Building a superpotential for an algebraically screened charge in two dimensions, one function at a time

In the continuum in two dimensions, H = −½∇² + V(r) in atomic units, with V(r) = −1/(r(1 + 0.002r)³). Bound the lowest level E with m = 0 and with |m| = 1 by factorizing H. Errors are relative to the binding energy.

Bounds are rounded outwards (lower ones down, upper ones up). Errors come from the printed numbers, unless stated otherwise; those marked "under" are worst cases, rounded up.

For m = 0 and any φ(r), let A = d/dr − 1/(2r) + φ. On reduced radial functions H = ½A†A + L, where L = V + ½(φ′ + φ/r − φ²), so E ≥ inf L (Barta), as A†A ≥ 0. If the solution of Au = 0 has a finite norm and energy, it gives the upper bound ⟨L⟩. Maximizing inf L is a convex problem. Of 27 candidate terms, each step adds the one that does best and can be rounded and proved in interval arithmetic, with near ties going to the shorter formula. A few of the others, picked by rank, are compared with it, using unrounded and uncertified optima. The tables give each step's bounds, L at a few radii, and the time to round and prove the lower bound. Errors are measured from the middle of the node count's interval.

1. Alone, a constant leaves an error of 0.30%. Using 1/(2 + r) instead would make it 75 times as large, and using e^(−0.5r) instead would make it 84 times as large. With φ = 2, L = 1/r − 2 − 1/(r(1 + 0.002r)³) ≥ −2, tightest at r = ∞. Here u = √r exp(−2r).
2. Adding 1/(2 + r) removes 90% of the error. That gain would be 99% as large with e^(−0.5r), under 1% with 1/r and under 1% with r e^(−4r²). With φ = 1.9973 + 0.006/(2 + r), L = 0.99865/r − 1.994603645 − 1/(r(1 + 0.002r)³) + 0.003/(r(2 + r)) − 0.0119838/(2 + r) − 0.003018/(2 + r)² ≥ −1.99462, tightest at r ≈ 0.21 and ∞. Here u = √r (2 + r)^(−0.006) exp(−1.9973r).
3. Adding r e^(−0.5r) removes 96% of the error. That gain would be 96% as large with r/(4 + r²), 74% with r/√(0.25 + r²) and under 1% with 1/√r. With φ = 1.997 + 0.006/(2 + r) + 0.00147r e^(−0.5r), L = 0.9985/r − 1.9940045 − 1/(r(1 + 0.002r)³) + 0.003/(r(2 + r)) − 0.011982/(2 + r) + 0.00147e^(−0.5r) − 0.00330309r e^(−0.5r) − 0.003018/(2 + r)² − 0.00000882r e^(−0.5r)/(2 + r) − 0.00000108045r²e^(−r) ≥ −1.994036, tightest at r ≈ 0.45.

A validated node count gives −1.99401198 < E < −1.99401196.
step | lower | error | upper | error | L(0.03) | L(0.17) | L(0.42) | L(0.84) | L(2) | time
1 | −2 | 0.30% | −1.994011970 | under 6×10⁻⁷% | −1.9940 | −1.9940 | −1.9940 | −1.9940 | −1.9940 | 9 ms
2 | −1.99462 | 0.030% | −1.994011893 | 3.9×10⁻⁶% | −1.99098 | −1.99458 | −1.99434 | −1.99357 | −1.99214 | 60 ms
3 | −1.994036 | 0.0012% | −1.994011967 | under 7×10⁻⁷% | −1.994029 | −1.994029 | −1.994035 | −1.994005 | −1.993503 | 90 ms

Refitting without one term multiplies the final unrounded error by 710 (a constant), 260 (1/(2 + r)) and 26 (r e^(−0.5r)).

For |m| = 1, L = V + ½(φ′ + 3φ/r − φ²).

1. Alone, a constant leaves an error of 2.8%. Using 1/(10 + r) instead would make it 4.6 times as large, and using e^(−0.1r) instead would make it 5.6 times as large. With φ = 2/3, L = 1/r − 2/9 − 1/(r(1 + 0.002r)³) ≥ −0.2223, tightest at r = ∞. Here u = r^(3/2) exp(−2r/3).
2. Adding 1/(10 + r) removes 94% of the error. That gain would be 99% as large with e^(−0.1r). With φ = 0.658 + 0.105/(10 + r), L = 0.987/r − 0.216482 − 1/(r(1 + 0.002r)³) + 0.1575/(r(10 + r)) − 0.06909/(10 + r) − 0.0580125/(10 + r)² ≥ −0.21664, tightest at r ≈ 2.1. Here u = r^(3/2) (10 + r)^(−0.105) exp(−0.658r).
3. Adding r/(100 + r²) removes 96% of the error. That gain would be 99% as large with r e^(−0.01r²). With φ = 0.6577 + 0.092/(10 + r) + 0.0651r/(100 + r²), L = 0.98655/r − 0.216284645 − 1/(r(1 + 0.002r)³) + 0.138/(r(10 + r)) − 0.0605084/(10 + r) + 0.1302/(100 + r²) − 0.04281627r/(100 + r²) − 0.050232/(10 + r)² − 0.0059892r/((10 + r)(100 + r²)) − 0.067219005r²/(100 + r²)² ≥ −0.216307, tightest at r ≈ 1.7 and 4.5.

A validated node count gives −0.216293342 < E < −0.216293341.
step | lower | error | upper | error | L(0.5) | L(1.5) | L(2.8) | L(4.5) | L(8) | time
1 | −0.2223 | 2.8% | −0.2162933341 | 3.4×10⁻⁶% | −0.2162 | −0.2163 | −0.2163 | −0.2163 | −0.2164 | 10 ms
2 | −0.21664 | 0.16% | −0.21629292 | 0.00019% | −0.21360 | −0.21650 | −0.21655 | −0.21610 | −0.21522 | 50 ms
3 | −0.216307 | 0.0063% | −0.2162933381 | 1.6×10⁻⁶% | −0.216049 | −0.216305 | −0.216300 | −0.216306 | −0.216182 | 0.1 s

These factorizations alone put the excitation energy between 1.777704 and 1.777743.